Two-electron density-matrix bounds for H₃PCl⁺, (8e, 8o)

The model geometry is C3v, with these bond lengths in Å: P–Cl 1.96; each P–H 1.40. Angle: H1–P–H2 108°. H is the Coulomb Hamiltonian of 8 electrons in the 8 natural orbitals of a ¹A′ CASSCF/cc-pVDZ solution, with 13 inner orbitals (10 a′, 3 a″) kept full. This finite model is defined by its integrals in double precision, and its lower bounds say nothing about the continuum.

Orbitals (Cs labels; main atomic weights):
1 (a′): σ(P–Cl, P–H); P 3s 56%, H 1s 30%
2 (a′): σ(P–Cl); Cl 3p 59%, P 3p 30%
3 (a′): σ(P–H1); P 3p 47%, H1 1s 33%
4 (a″): σ(P–H2, P–H3); H2/H3 1s 49%, P 3p 47%
5 (a′): σ*(P–Cl, P–H); H 1s 41%, P 3s 35%
6 (a′): σ*(P–H1); P 3p 44%, H1 1s 32%
7 (a″): σ*(P–H2, P–H3); H2/H3 1s 49%, P 3p 44%
8 (a′): σ*(P–Cl); P 3p 43%, Cl 3p 18%, non-valence 17%

The determinant Φ with occupations |22220000⟩ lies at −801.7150 hartree. E is H's lowest singlet eigenvalue, in millihartree (mEh) from there, and −E will be called the correlation energy. How closely does each positivity condition bound E, and what does it forbid?

Energy bounds are rounded outwards (lower ones down, upper ones up). The gaps and percentages that follow come from the printed numbers, and are rounded down where marked ≥.

⟨H⟩ is linear in the one- and two-electron density matrices (the moments), so its minimum under conditions that every state obeys is a lower bound, here certified in interval arithmetic. The minimizing moments are called the optimum. With annihilators a, occupations n = a†a and their total N, ⟨B†B⟩ ≥ 0 for any linear combination B of monomials aa (D), a†a† (Q) or a†a (G). For aaa (T1) or a†aa (T2), the three-electron terms cancel in ⟨B†B + BB†⟩ ≥ 0. The moments are spin-invariant, and obey the sum rules ⟨X(N − 8)⟩ = ⟨XS_z⟩ = 0 for X = 1 or a†a. So the 8 electrons form 10 singlet and 18 triplet pairs, as do the 8 holes. The 616 distinct moments fill blocks of these sizes.
operators | A′ | A″
D, Q, spin 0 | 24 | 12
D, Q, spin 1 | 16 | 12
G, spin 0 | 40 | 24
G, spin 1 | 40 | 24
T1, spin 1/2 | 94 | 74
T1, spin 3/2 | 26 | 30
T2, spin 1/2 | 288 | 224
T2, spin 3/2 | 120 | 104

H couples Φ by V = 91 mEh to a function with occupations |22020200⟩ that lies Δ = 1556 above it, so those two alone reach about Δ/2 − √(V² + Δ²/4) = −5.3. Full CI (924 ¹A′ functions) gives a state Ψ with the leading weights |22220000⟩ 0.959, |22020200⟩ 0.0034, |22200020⟩ 0.0034, |20221001⟩ 0.0034, |12121100⟩ 0.0033, |12211010⟩ 0.0033 and occupations 1.986, 1.978, 1.977, 1.977, 0.028, 0.019, 0.019, 0.017. Ψ proves E ≤ −61.2919 and is numerically exact, so a lower bound's gap to that is its own slack. Among cheaper upper bounds, CISD (87 functions) gives −59.37, CISDT (299 functions) gives −59.57 and CISDTQ (625 functions) gives −61.270.

In the ladder, Pauli caps each spin orbital at one electron. An eigenvalue is the least value of a condition's mean square over B with coefficients of norm 1, and the last column has those below −10⁻⁵ of the next two conditions, at each optimum.
conditions | E ≥ | gap | gap over −E | seconds | eigenvalues
D | −2400 | 2338.7081 | 3816% | 0.2 | Q −1.7, G −4.8
D+Pauli | −1606 | 1544.7081 | 2520% | 0.3 | Q −1.0, G −2.1
DQ | −185.5 | 124.2081 | 203% | 0.3 | G −0.68, T1 −0.079
DG | −75.54 | 14.2481 | 23% | 0.4 | Q −0.025, T1 −0.023
DQG | −72.51 | 11.2181 | 18% | 0.6 | T1 −0.0077, T2 −0.013
DQG+T1 | −63.188 | 1.8961 | 3.1% | 1.3 | T2 −0.0016
DQG+T2 | −61.3688 | 0.0769 | 0.13% | 7.7 | –
DQG+T1+T2 | −61.3688 | 0.0769 | 0.13% | 9.1 | –

D alone lets orbital 1 [σ(P–Cl, P–H)] hold 3.76 electrons, and Pauli closes 34% of the D gap.

The D+Pauli optimum violates Q, for example on orbitals 1 [σ(P–Cl, P–H)] and 2 [σ(P–Cl)]. Take B₁ = a†₁↑a†₂↓ and B₂ = a†₂↑a†₂↓.
rounded mean of | Ψ | D+Pauli
B₁†B₁ = (1−n₁↑)(1−n₂↓) = 1 − n₁↑ − n₂↓ + n₁↑n₂↓ | 0.001 | 0.326
B₂†B₂ = (1−n₂↑)(1−n₂↓) = 1 − n₂↑ − n₂↓ + n₂↑n₂↓ | 0.009 | −0.137
B₁†B₂ = −(1 − n₂↓)a†₂↑a₁↑ | −0.002 | 0.615
The last column's −0.137 for B₂ is already impossible, and the cross term makes it worse. For B = B₁ − B₂, ⟨B†B⟩ = 0.326 − 0.137 − 2×0.615 = −1.041, against 0.014 in Ψ. In all, Q closes 92% of the D+Pauli gap. Imposing this 2×2 block alone gives E ≥ −1542, or 4.5% of the gain from Q. All of Q on these 2 orbitals gives E ≥ −1463, or 10% of that gain.

The DQ optimum violates G, for example on orbitals 5 [σ*(P–Cl, P–H)] and 6 [σ*(P–H1)]. Take B₁ = a†₆↓a₅↓ and B₂ = a†₅↑a₆↑.
rounded mean of | Ψ | DQ
B₁†B₁ = n₅↓(1−n₆↓) = n₅↓ − n₅↓n₆↓ | 0.014 | −0.003
B₂†B₂ = (1−n₅↑)n₆↑ = n₆↑ − n₅↑n₆↑ | 0.009 | −0.004
B₁†B₂ = a†₅↓a₆↓a†₅↑a₆↑ = a†₅↑a†₅↓a₆↓a₆↑ | 0.003 | 0.013
The last column's −0.004 for B₂ is already impossible, and the cross term makes it worse. For B = B₁ − B₂, ⟨B†B⟩ = −0.003 − 0.004 − 2×0.013 = −0.033, against 0.017 in Ψ. In all, G closes 91% of the DQ gap. Imposing this 2×2 block alone gives E ≥ −184.6, or 0.8% of the gain from G. All of G on these 2 orbitals gives E ≥ −183.9, or 1.4% of that gain.

The DG optimum violates Q, for example on orbitals 2 [σ(P–Cl)], 3 [σ(P–H1)] and 4 [σ(P–H2, P–H3)]. Take B₁ = a†₂↑a†₂↓, B₂ = a†₄↑a†₄↓ and B₃ = a†₃↑a†₃↓.
rounded mean of | Ψ | DG
B₁†B₁ = (1−n₂↑)(1−n₂↓) = 1 − n₂↑ − n₂↓ + n₂↑n₂↓ | 0.009 | 0.009
B₂†B₂ = (1−n₄↑)(1−n₄↓) = 1 − n₄↑ − n₄↓ + n₄↑n₄↓ | 0.007 | 0.006
B₃†B₃ = (1−n₃↑)(1−n₃↓) = 1 − n₃↑ − n₃↓ + n₃↑n₃↓ | 0.007 | 0.006
B₁†B₂ = a₂↓a₂↑a†₄↑a†₄↓ = a†₄↑a†₄↓a₂↓a₂↑ | 0.001 | −0.008
B₁†B₃ = a₂↓a₂↑a†₃↑a†₃↓ = a†₃↑a†₃↓a₂↓a₂↑ | 0.001 | −0.008
B₂†B₃ = a₄↓a₄↑a†₃↑a†₃↓ = a†₃↑a†₃↓a₄↓a₄↑ | 0.003 | −0.005
For B = B₁ + B₂ + B₃, the last column gives ⟨B†B⟩ = 0.009 + 0.006 + 0.006 − 2×0.008 − 2×0.008 − 2×0.005 = −0.021, against 0.033 in Ψ. In all, Q closes 21% of the DG gap. Imposing this 3×3 block alone gives E ≥ −75.45, or 3.0% of the gain from Q. All of Q on these 3 orbitals gives E ≥ −75.45, or 3.0% of that gain.

The DQG optimum violates T1, for example on orbitals 1 [σ(P–Cl, P–H)], 6 [σ*(P–H1)] and 8 [σ*(P–Cl)]. For B = a₈↑a₆↑a₁↓ (braces are anticommutators), {B†, B} = n₁↓n₆↑n₈↑ + (1−n₁↓)(1−n₆↑)(1−n₈↑) = 1 − n₁↓ − n₆↑ − n₈↑ + n₁↓n₆↑ + n₁↓n₈↑ + n₆↑n₈↑ has the mean 0.0041 in Ψ, but −0.0015 in that optimum. In all, T1 closes 83% of the DQG gap. Imposing this inequality alone gives E ≥ −72.47, or 0.4% of the gain from T1. All of T1 on these 3 orbitals gives E ≥ −72.41, or 1.1% of that gain.

The DQG optimum violates T2, for example on orbitals 1 [σ(P–Cl, P–H)] and 5 [σ*(P–Cl, P–H)]. For B = a†₁↓a₅↑a₁↑, {B†, B} = n₁↑(1−n₁↓)n₅↑ + (1−n₁↑)n₁↓(1−n₅↑) = n₁↓ − n₁↑n₁↓ + n₁↑n₅↑ − n₁↓n₅↑ has the mean 0.0036 in Ψ, but −0.0014 in that optimum. In all, T2 closes 99.3% of the DQG gap. Imposing this inequality alone gives E ≥ −72.39, or 1.1% of the gain from T2. All of T2 on these 2 orbitals gives E ≥ −72.39, or 1.1% of that gain.

The DQG+T1 optimum violates T2, for example on orbitals 1 [σ(P–Cl, P–H)], 2 [σ(P–Cl)], 3 [σ(P–H1)], 4 [σ(P–H2, P–H3)] and 5 [σ*(P–Cl, P–H)]. Take B₁ = a†₅↓a₅↑a₁↑, B₂ = a†₃↓a₃↑a₁↑, B₃ = a†₄↓a₄↑a₁↑ and B₄ = a†₂↓a₂↑a₁↑.
rounded mean of | Ψ | DQG+T1
{B₁†, B₁} = n₁↑n₅↑(1−n₅↓) + (1−n₁↑)(1−n₅↑)n₅↓ = n₅↓ + n₁↑n₅↑ − n₁↑n₅↓ − n₅↑n₅↓ | 0.00711 | 0.00524
{B₂†, B₂} = n₁↑n₃↑(1−n₃↓) + (1−n₁↑)(1−n₃↑)n₃↓ | 0.00281 | 0.00250
{B₃†, B₃} = n₁↑n₄↑(1−n₄↓) + (1−n₁↑)(1−n₄↑)n₄↓ | 0.00281 | 0.00250
{B₄†, B₄} = n₁↑n₂↑(1−n₂↓) + (1−n₁↑)(1−n₂↑)n₂↓ | 0.00149 | 0.00133
{B₁†, B₂} = [n₁↑ + (1−n₁↑)]a†₃↓a†₅↑a₅↓a₃↑ = a†₃↓a†₅↑a₅↓a₃↑ | 0.00030 | 0.00054
{B₁†, B₃} = [n₁↑ + (1−n₁↑)]a†₄↓a†₅↑a₅↓a₄↑ = a†₄↓a†₅↑a₅↓a₄↑ | 0.00030 | 0.00054
{B₁†, B₄} = [n₁↑ + (1−n₁↑)]a†₂↓a†₅↑a₅↓a₂↑ = a†₂↓a†₅↑a₅↓a₂↑ | 0.00034 | 0.00066
{B₂†, B₃} = [n₁↑ + (1−n₁↑)]a†₃↑a†₄↓a₄↑a₃↓ = a†₃↑a†₄↓a₄↑a₃↓ | −0.00203 | −0.00186
{B₂†, B₄} = [n₁↑ + (1−n₁↑)]a†₂↓a†₃↑a₃↓a₂↑ = a†₂↓a†₃↑a₃↓a₂↑ | −0.00057 | −0.00068
{B₃†, B₄} = [n₁↑ + (1−n₁↑)]a†₂↓a†₄↑a₄↓a₂↑ = a†₂↓a†₄↑a₄↓a₂↑ | −0.00057 | −0.00068
For B = B₁ − 2B₂ − 2B₃ − 2B₄, the last column gives ⟨B†B + BB†⟩ = 0.00524 + 4×0.00250 + 4×0.00250 + 4×0.00133 − 4×0.00054 − 4×0.00054 − 4×0.00066 − 8×0.00186 − 8×0.00068 − 8×0.00068 = −0.00216, against 0.00643 in Ψ. In all, T2 closes 96% of the DQG+T1 gap. Imposing this 4×4 block alone gives E ≥ −63.163, or 1.4% of the gain from T2. All of T2 on these 5 orbitals gives E ≥ −63.076, or 6.2% of that gain.

The optima's moments, here and above, are uncertified. In this selection, n with no arrow counts both spins, and S is an orbital's spin.
rounded mean of | Ψ | DQG+T1+T2 | DQG+T1 | DQG | DQ
n₁ | 1.986 | 1.986 | 1.985 | 1.978 | 1.948
n₂ | 1.978 | 1.978 | 1.977 | 1.976 | 1.948
n₃, n₄ | 1.977 | 1.977 | 1.975 | 1.975 | 1.949
n₅ | 0.028 | 0.028 | 0.030 | 0.028 | 0.052
n₆, n₇ | 0.019 | 0.019 | 0.019 | 0.023 | 0.051
n₈ | 0.017 | 0.017 | 0.018 | 0.021 | 0.051
a†₆↑a†₆↓a₃↓a₃↑ | −0.059 | −0.059 | −0.061 | −0.066 | −0.160
a†₈↑a†₈↓a₂↓a₂↑ | −0.054 | −0.054 | −0.056 | −0.054 | −0.141
a†₅↑a†₅↓a₂↓a₂↑ | −0.046 | −0.046 | −0.049 | −0.051 | −0.066
S₅·S₈ | −0.005 | −0.005 | −0.004 | −0.004 | −0.007

So −61.3688 ≤ E ≤ −61.2919. CISD provably holds at least 59.37/72.51 ≥ 81.8% of the correlation energy by DQG, and 59.37/61.3688 ≥ 96.7% by DQG+T1+T2.